Temple's bound as a function of the coupling for a three-term power-law potential in four dimensions

(a) A particle in four dimensions has H = −∇² + V with V = −3/r + gP and P = r² − 4r (ħ²/2m = 1). E₀ is its lowest energy. Enclose E₀ by explicit functions of a small g ≥ 0.
(b) As in (a), with P = r² − 2r.

Bounds are rounded outwards (lower ones down, upper ones up). Percentage gaps come from the rounded numbers as printed.

(a) The ground state has no node, so work among radial states. Here ∇²ψ = ψ″ + 3ψ′/r, with weight r³.

At g = 0, φ = e^(−r) has energy −1 and the next level is −9/25. As
  P + 4 = r² − 4r + 4 = (r − 2)² ≥ 0
the next level stays at or above −9/25 − 4g. Averaging over the normalized φ², ⟨rⁿ⁺¹⟩/⟨rⁿ⟩ = (n + 4)/2, so ⟨r⟩ = 2, ⟨r²⟩ = 5, ⟨r³⟩ = 15, ⟨r⁴⟩ = 105/2, ⟨r⁵⟩ = 210, ⟨r⁶⟩ = 945, ⟨r⁷⟩ = 4725, ⟨r⁸⟩ = 51975/2, ⟨r⁹⟩ = 155925 and ⟨r¹⁰⟩ = 2027025/2. Then
  ⟨P⟩ = ⟨r² − 4r⟩ = 5 − 8 = −3
  ⟨P²⟩ = ⟨r⁴ − 8r³ + 16r²⟩ = 105/2 − 120 + 80 = 25/2
so for g < 16/25, Temple's inequality puts E₀ between η = −1 − 3g and η − (7/2)g²/(16/25 − g).

The state ψ = (1 + gh)φ with h = −r³/6 + 3r²/8 + 5/8 has ⟨h⟩ = 0 and cancels the first order, leaving (H − η)ψ = g²Rφ with R = (P + 3)h = −r⁵/6 + 25r⁴/24 − 2r³ + 7r²/4 − 5r/2 + 15/8. Here
  ⟨h²⟩ = ⟨r⁶/36 − r⁵/8 + 9r⁴/64 − 5r³/24 + 15r²/32 + 25/64⟩ = 105/4 − 105/4 + 945/128 − 25/8 + 75/32 + 25/64 = 895/128
  ⟨R⟩ = ⟨−r⁵/6 + 25r⁴/24 − 2r³ + 7r²/4 − 5r/2 + 15/8⟩ = −35 + 875/16 − 30 + 35/4 − 5 + 15/8 = −75/16
  ⟨hR⟩ = ⟨r⁸/36 − 17r⁷/72 + 139r⁶/192 − 55r⁵/48 + 331r⁴/192 − 5r³/2 + 115r²/64 − 25r/16 + 75/64⟩ = 5775/8 − 8925/8 + 43785/64 − 1925/8 + 11585/128 − 75/2 + 575/64 − 25/8 + 75/64 = 14055/128
  ⟨R²⟩ = ⟨r¹⁰/36 − 25r⁹/72 + 1009r⁸/576 − 19r⁷/4 + 407r⁶/48 − 77r⁵/6 + 543r⁴/32 − 65r³/4 + 205r²/16 − 75r/8 + 225/64⟩ = 225225/8 − 433125/8 + 5826975/128 − 89775/4 + 128205/16 − 2695 + 57015/64 − 975/4 + 1025/16 − 75/4 + 225/64 = 397535/128
So the squared norm is N = 1 + 895g²/128, and the form of H − η is q = 14055g³/128 − 75g²/16. With Δ = 16/25 − g, Temple's inequality reads (Δq − g⁴⟨R²⟩)/(ΔN − q) ≤ E₀ − η ≤ q/N while ΔN > q, that is
  (−3g² + 5997g³/80 − 205795g⁴/64)/(16/25 − g + 733g²/80 − 7475g³/64) ≤ E₀ − η ≤ (14055g³/128 − 75g²/16)/(1 + 895g²/128)
Both sides start with the second-order term −75g²/16.

The earlier formula gives the better lower bound at g = 1/33. At three couplings, the best bounds on E₀ and their gap as a share of the second-order term are
g | lower | upper | numerical (uncertified) | size of that term | gap
1/165 | −1.0183361 | −1.0183295 | −1.0183340 | 0.000172 | 3.8%
1/66 | −1.046409 | −1.046147 | −1.046279 | 0.00108 | 24%
1/33 | −1.0962 | −1.0921 | −1.0937 | 0.00430 | 95%

(b) At g = 0, φ = e^(−r) has energy −1 and the next level is −9/25. As
  P + 1 = r² − 2r + 1 = (r − 1)² ≥ 0
the next level stays at or above −9/25 − g. Averaging over the normalized φ², ⟨rⁿ⁺¹⟩/⟨rⁿ⟩ = (n + 4)/2, so ⟨r⟩ = 2, ⟨r²⟩ = 5, ⟨r³⟩ = 15, ⟨r⁴⟩ = 105/2, ⟨r⁵⟩ = 210, ⟨r⁶⟩ = 945, ⟨r⁷⟩ = 4725, ⟨r⁸⟩ = 51975/2, ⟨r⁹⟩ = 155925 and ⟨r¹⁰⟩ = 2027025/2. Then
  ⟨P⟩ = ⟨r² − 2r⟩ = 5 − 4 = 1
  ⟨P²⟩ = ⟨r⁴ − 4r³ + 4r²⟩ = 105/2 − 60 + 20 = 25/2
so for g < 8/25, Temple's inequality puts E₀ between η = g − 1 and η − (23/2)g²/(16/25 − 2g).

The state ψ = (1 + gh)φ with h = −r³/6 − r²/8 + 25/8 has ⟨h⟩ = 0 and cancels the first order, leaving (H − η)ψ = g²Rφ with R = (P − 1)h = −r⁵/6 + 5r⁴/24 + 5r³/12 + 13r²/4 − 25r/4 − 25/8. Here
  ⟨h²⟩ = ⟨r⁶/36 + r⁵/24 + r⁴/64 − 25r³/24 − 25r²/32 + 625/64⟩ = 105/4 + 35/4 + 105/128 − 125/8 − 125/32 + 625/64 = 3335/128
  ⟨R⟩ = ⟨−r⁵/6 + 5r⁴/24 + 5r³/12 + 13r²/4 − 25r/4 − 25/8⟩ = −35 + 175/16 + 25/4 + 65/4 − 25/2 − 25/8 = −275/16
  ⟨hR⟩ = ⟨r⁸/36 − r⁷/72 − 55r⁶/576 − 107r⁵/96 + 247r⁴/192 + 125r³/48 + 675r²/64 − 625r/32 − 625/64⟩ = 5775/8 − 525/8 − 5775/64 − 3745/16 + 8645/128 + 625/16 + 3375/64 − 625/16 − 625/64 = 56635/128
  ⟨R²⟩ = ⟨r¹⁰/36 − 5r⁹/72 − 55r⁸/576 − 131r⁷/144 + 65r⁶/18 + 55r⁵/48 + 389r⁴/96 − 2075r³/48 + 75r²/4 + 625r/16 + 625/64⟩ = 225225/8 − 86625/8 − 317625/128 − 68775/16 + 6825/2 + 1925/8 + 13615/64 − 10375/16 + 375/4 + 625/8 + 625/64 = 1784855/128
So the squared norm is N = 1 + 3335g²/128, and the form of H − η is q = 56635g³/128 − 275g²/16. With Δ = 16/25 − 2g, Temple's inequality reads (Δq − g⁴⟨R²⟩)/(ΔN − q) ≤ E₀ − η ≤ q/N while ΔN > q, that is
  (−11g² + 6351g³/20 − 1898125g⁴/128)/(16/25 − 2g + 2709g²/80 − 63305g³/128) ≤ E₀ − η ≤ (56635g³/128 − 275g²/16)/(1 + 3335g²/128)
Both sides start with the second-order term −275g²/16.

The earlier formula gives the better lower bound at g = 1/36. At three couplings, the best bounds on E₀ and their gap as a share of the second-order term are
g | lower | upper | numerical (uncertified) | size of that term | gap
1/182 | −0.9949705 | −0.9949506 | −0.9949644 | 0.000519 | 3.8%
1/73 | −0.98917 | −0.98837 | −0.98878 | 0.00323 | 25%
1/36 | −0.9875 | −0.9759 | −0.9807 | 0.0133 | 87%